Local energies of the spin-1 XX chain with single-ion anisotropy and rhombic anisotropy

Each site n ∈ ℤ has a spin Sₙ of length 1 (ħ = 1), and

H = Σₙ [SˣₙSˣₙ₊₁ + SʸₙSʸₙ₊₁ − 0.5 [(Sᶻₙ)² + (Sˣₙ)² − (Sʸₙ)²]].

Bound the ground-state energy per site, e, by Barta's inequality with Jastrow functions.

Bounds are rounded outwards (lower ones down, upper ones and ⟨H⟩ up), but values after ≈ are rounded to the nearest. Gaps come from the printed bounds.

Turning S₁, S₃, … by π about z leaves no positive off-diagonal element. The ground state is then nonnegative, so for any ψ > 0, e is an average of the local energy Hψ/ψ per site over configurations, and at least its minimum. For spins of length s and z component m, put ψ = φ Π √binomial(2s, s + m). A step from m to m ± 1 then contributes s ∓ m in place of a square root. In patterns, +, 0 and − are m = 1, 0 and −1.

For φ = 1 the local energy is −1 on the repeated pattern +, −1.5 on +0, −3 on +−, −4/3 on ++0, −7/3 on ++− and −2.25 on +0+−, and a search of all patterns finds nothing lower than −3.

For φ = Πₙ u^((Sᶻₙ)²), lowering Sᶻₙ and raising Sᶻₙ₊₁ multiplies φ by u^(−2Sᶻₙ + 2Sᶻₙ₊₁ + 2); lowering Sᶻₙ twice, by 1 (with the values before the move).

pattern | local energy | at u = 7/5
+ | −1 | −1.0000
0 | −u² | −1.9600
+0 | −1.5 | −1.5000
+− | −1 − 2u⁻² | −2.0204
+0+− | −1.25 − u⁻² | −1.7602

Each piece of the local energy depends on at most two consecutive spins, so a configuration is a path through overlapping words, and the lowest is a cycle. The table shows a few, including the lowest from a search of them all, the pattern +−, so e ≥ −99/49 ≈ −2.0204. In units of 1/1225, the pieces that depend on a word's last spin and on none later add up to −1225 on ++, −1225 on +0, −2475 on +−, −2450 on 0+, −2401 on 00, −2450 on 0−, −2475 on −+, −1225 on −0, −1225 on −−. Each is at least −2475.

For φ = Πₙ u^((Sᶻₙ)²) v^(SᶻₙSᶻₙ₊₁), lowering Sᶻₙ and raising Sᶻₙ₊₁ multiplies φ by u^(−2Sᶻₙ + 2Sᶻₙ₊₁ + 2) v^(−Sᶻₙ₋₁ + Sᶻₙ − Sᶻₙ₊₁ + Sᶻₙ₊₂ − 1); lowering Sᶻₙ twice, by v^(−2Sᶻₙ₋₁ − 2Sᶻₙ₊₁).

pattern | local energy | at u = 16/13, v = 8/9
+ | −0.5 − 0.5v⁻⁴ | −1.3009
0 | −u²v⁻¹ | −1.7041
+0 | −0.5 − v | −1.3889
+− | −0.5 − 2u⁻²v³ − 0.5v⁴ | −1.7394
++− | −5/6 − (4/3)u⁻²v − (1/6)v⁴ | −1.7198
++−− | −1 − u⁻²v⁻¹ | −1.7427

With words of four spins, the search finds no cycle below the pattern ++−−, so e ≥ −3569/2048 ≈ −1.7427.

A matrix-product state of bond dimension 32 gives e ≤ −1.6036. Each row below optimizes one factor for every product of z components of its type and of even degree. The factors printed above were simplified, so a row of the same type can do better. A gap is the distance to −1.6036 as a fraction of that bound's depth below the infinite-temperature energy of −1/3.

products | factors | e ≥ | gap | some lowest patterns | ⟨H⟩ in ψ | time
one site | 1 | −2.00001 | 31% | 0, +− | −1.555 | 0.01 s
pairs, distance ≤ 1 | 2 | −1.730 | 10% | 0, +−, ++−− | −1.59599 | 0.01 s
pairs, distance ≤ 2 | 3 | −1.701 | 7.7% | 0, +−, ++−− | −1.6004 | 0.01 s
pairs, distance ≤ 3 | 4 | −1.689 | 6.7% | +, 0, +− | −1.6006 | 0.04 s
pairs, distance ≤ 4 | 5 | −1.689 | 6.7% | +, 0, +− | not computed | 0.3 s
degree ≤ 4, distance ≤ 2 | 8 | −1.643 | 3.1% | 0, +−, ++−− | −1.6016 | 0.02 s
degree ≤ 4, distance ≤ 3 | 17 | −1.624 | 1.6% | +, +00−0, +0−00 | −1.60335 | 0.1 s

So local energies and that state give −1.624 ≤ e ≤ −1.6036. The lower bound comes from the optimized factors of the row “degree ≤ 4, distance ≤ 3”, by a separate certificate that is not printed. For comparison, locally translation-invariant density matrices on four spins give e ≥ −1.615 (0.06 s), a gap of 0.0114, which is 1.8 times narrower than the 0.0204 of local energies. Altogether, with those density matrices, −1.615 ≤ e ≤ −1.6036.